Magnetization steps of spins 1/2 and 3/2 on a pair of edge-sharing tetrahedra

Sites 1, 2 have spin s = 3/2; sites 3, 4, 5, 6 have spin s = 1/2. H = Σ J Sᵢ·Sⱼ over 11 bonds:
J = 3 on 1–2
J = 2 on 1–3, 1–4, 1–5, 1–6, 2–3, 2–4, 2–5, 2–6, 3–4, 5–6
Bound the lowest energy E(S) of each total spin. With M the total Sᶻ, which M are provably the ground state's in H − hM?

Bounds on E(S) are rounded outwards (lower ones down, upper ones up). Gaps, steps and percentages come from the printed numbers.

The polarized state has E(5) = 6.75 + 8×1.5 + 2×0.5 = 19.75. A magnon Σ uᵢS⁻ᵢ lowers this by ε if εuᵢ = Σⱼ J sⱼ(uᵢ − uⱼ). Here Σⱼ J sⱼ is 8.5 on {1,2} and 7 on {3,4,5,6}, which leads to ε(ε − 6)(ε − 8)²(ε − 10)(ε − 13) = 0. The largest ε is 13. With each spin split into 2s spins 1/2, magnons are bosons whose hard cores and SᶻSᶻ repulsion (J > 0) only raise the energy, so E(5 − k) ≥ 19.75 − 13k, and ε is the saturation field. A mode with this ε has u = 1 on {1} and −1 on {2}, and 0 elsewhere.

For S = 2, split H − 4.75M into solvable pieces, whose minima add up to a lower bound. S(A) sums the spins on the sites A, and a ⊗ b → c gives the sizes of two spins and of their sum. M′ is a piece's own M:
  0.5 S₃·S₄ − 0.5M′ is least at 1/2 ⊗ 1/2 → 0: 0.5×(−0.75) − 0.5×0 = −0.375; likewise S₅·S₆
  0.5 S₁·S(3,4,5,6) − 1.25M′ is least at 3/2 ⊗ 2 → 3/2: 0.5×(−3) − 1.25×(3/2) = −3.375; likewise S₂·S(3,4,5,6)
  0.75 S(1,2,3,4)² − 1.75M′ is least at spin 1: 0.75×2 − 1.75×1 = −0.25; likewise S(1,2,5,6)²
Bonds in several pieces get their full J: 2×1.5 = 3 on 1–2; 1.5 + 0.5 = 2 on 1–3, 3–4 (and bonds equivalent by symmetry). The pieces' fields total 2×1.75 + 1.25 = 4.75 on 1, 2; 1.75 + 2×1.25 + 0.5 = 4.75 on 3, 4, 5, 6. Subtract the squares' s(s+1) terms, 13.5. The sum is −2×0.375 − 2×3.375 − 2×0.25 − 13.5 = −21.5, so at M = S, E(S) ≥ −21.5 + 4.75S.

A moment bound minimizes ⟨H⟩ requiring only ⟨O†O⟩ ≥ 0 for spin polynomials O of a given degree (at degree 3, scalars and vectors on connected sites), and that S² acts as S(S+1) in the moments used. From degree 2 it also uses two facts about a sector's lowest state: ⟨[H, Sᵢ·Sⱼ×Sₖ]⟩ = 0, and ⟨[O, [H, O]]⟩ ≥ 0 for O = Σ c Sᵢ·Sⱼ. At S = 2 the sizes are 4 (<0.1 s), 16 (<0.1 s) and 35 (0.1 s) moments. Certified bounds on E(S), with the pieces retuned for each S:
S | multiplets | magnons ≥ | pieces ≥ | degree 1 ≥ | degree 2 ≥ | degree 3 ≥ | trial ≤
4 | 5 | 6.750 | 6.000 | 0.258 | 6.749 | 6.749 | 6.750
3 | 11 | −6.250 | −4.750 | −8.251 | −3.251 | −3.251 | −3.249
2 | 15 | −19.250 | −12.000 | −13.736 | −10.251 | −10.251 | −10.249
1 | 14 | −32.250 | −16.250 | −16.149 | −13.251 | −13.251 | −13.249
0 | 6 | −45.250 | −17.750 | −14.251 | −14.251 | −14.251 | −14.249

Relative to the spectrum's width, about 19.75 + 14.249 = 33.999, the worst gaps to the trial energies are 91% for magnons (at S = 0), 10% for pieces (at S = 0), 19% for degree 1 (at S = 4), mere rounding for degree 2 and mere rounding for degree 3.

M = S is lowest wherever its trial energy − hS is below the lower bound − hS′ of every other spin S′. That proves these steps below saturation:
  M = 0 between h = 0 and −13.251 + 14.249 = 0.998
  M = 1 between h = −13.249 + 14.251 = 1.002 and −10.251 + 13.249 = 2.998
  M = 2 between h = −10.249 + 13.251 = 3.002 and −3.251 + 10.249 = 6.998
  M = 3 between h = −3.249 + 10.251 = 7.002 and 6.75 + 3.249 = 9.999
  M = 4 between h = 6.75 + 3.251 = 10.001 and 19.75 − 6.75 = 13
The widest of these, at 2/5 of the full M, spans 31% of the saturation field.